Sturm sequences for eleven bosons that pair into molecules

Atoms a and molecules b are bosons with a†a + 2b†b = 11, and H = Ub†²b² + δb†b + g(b†a² + h.c.). Enclose the two lowest levels E₀ and E₁ for
  (a) U = 3, δ = 1, g = 3
  (b) U = 3, δ = 8, g = 1
  (c) U = −1, δ = −6, g = 3
  (d) U = −1, δ = −1, g = 3

Bounds are rounded outwards (lower ones down, upper ones up), and square roots are rounded up. Percentages come from the rounded numbers as printed, and are rounded up.

(a) In the states with k molecules, for k = 0 to 5, H is tridiagonal, and the squared element from k to k + 1 is cₖ = g²(k + 1)(11 − 2k)(10 − 2k). The diagonal is d = (0, 1, 8, 21, 40, 65), and c = (990, 1296, 1134, 720, 270). With √c ≤ (31.5, 36, 33.7, 26.9, 16.5), Gershgorin gives E₀ ≥ −66.5. Gaussian elimination writes H − E as a sum of squares, weighted by the pivots q₀ = d₀ − E and qₖ₊₁ = dₖ₊₁ − E − cₖ/qₖ. By Sylvester's law of inertia, as many are negative as there are levels below E. They are exact fractions, shown rounded:
E | pivots (rounded) | levels below E
−51 | 51.00, 32.59, 19.23, 13.03, 35.75, 108.45 | 0
−50 | 50.00, 31.20, 16.46, 2.11, −250.88, 116.08 | 1
−16 | 16.00, −44.88, 52.88, 15.56, 9.71, 53.20 | 1
−15 | 15.00, −50.00, 48.92, 12.82, −1.17, 311.69 | 2
So −51 < E₀ < −50 and −16 < E₁ < −15. E₁ − E₀ is 35 to within 2.9%.

(b) The diagonal is d = (0, 8, 22, 42, 68, 100), and c = (110, 144, 126, 80, 30). With √c ≤ (10.5, 12, 11.3, 9, 5.5), Gershgorin gives E₀ ≥ −14.5.
E | pivots (rounded) | levels below E
−9.2 | 9.20, 5.24, 3.74, 17.49, 72.62, 108.79 | 0
−9.1 | 9.10, 5.01, 2.37, −2.08, 115.62, 108.84 | 1
7.8 | −7.80, 14.30, 4.13, 3.71, 38.61, 91.42 | 1
7.9 | −7.90, 14.02, 3.83, 1.22, −5.56, 97.49 | 2
So −9.2 < E₀ < −9.1 and 7.8 < E₁ < 7.9. E₁ − E₀ is 17 to within 0.6%.

(c) The diagonal is d = (0, −6, −14, −24, −36, −50), and c = (990, 1296, 1134, 720, 270). With √c ≤ (31.5, 36, 33.7, 26.9, 16.5), Gershgorin gives E₀ ≥ −84.6.
E | pivots (rounded) | levels below E
−76.4 | 76.40, 57.44, 39.84, 23.93, 10.32, 0.23 | 0
−76.3 | 76.30, 57.32, 39.69, 23.73, 9.96, −0.81 | 1
−58.9 | 58.90, 36.09, 8.99, −91.22, 30.79, 0.13 | 1
−58.8 | 58.80, 35.96, 8.76, −94.60, 30.41, −0.08 | 2
So −76.4 < E₀ < −76.3 and −58.9 < E₁ < −58.8. E₁ − E₀ is 17.5 to within 0.6%.

(d) The diagonal is d = (0, −1, −4, −9, −16, −25), and c = (990, 1296, 1134, 720, 270). With √c ≤ (31.5, 36, 33.7, 26.9, 16.5), Gershgorin gives E₀ ≥ −73.7.
E | pivots (rounded) | levels below E
−63.2 | 63.20, 46.54, 31.35, 18.03, 7.26, 1.02 | 0
−63.1 | 63.10, 46.41, 31.18, 17.73, 6.48, −3.57 | 1
−42.4 | 42.40, 18.05, −33.40, 67.36, 15.71, 0.21 | 1
−42.3 | 42.30, 17.90, −34.12, 66.54, 15.48, −0.14 | 2
So −63.2 < E₀ < −63.1 and −42.4 < E₁ < −42.3. E₁ − E₀ is 20.8 to within 0.5%.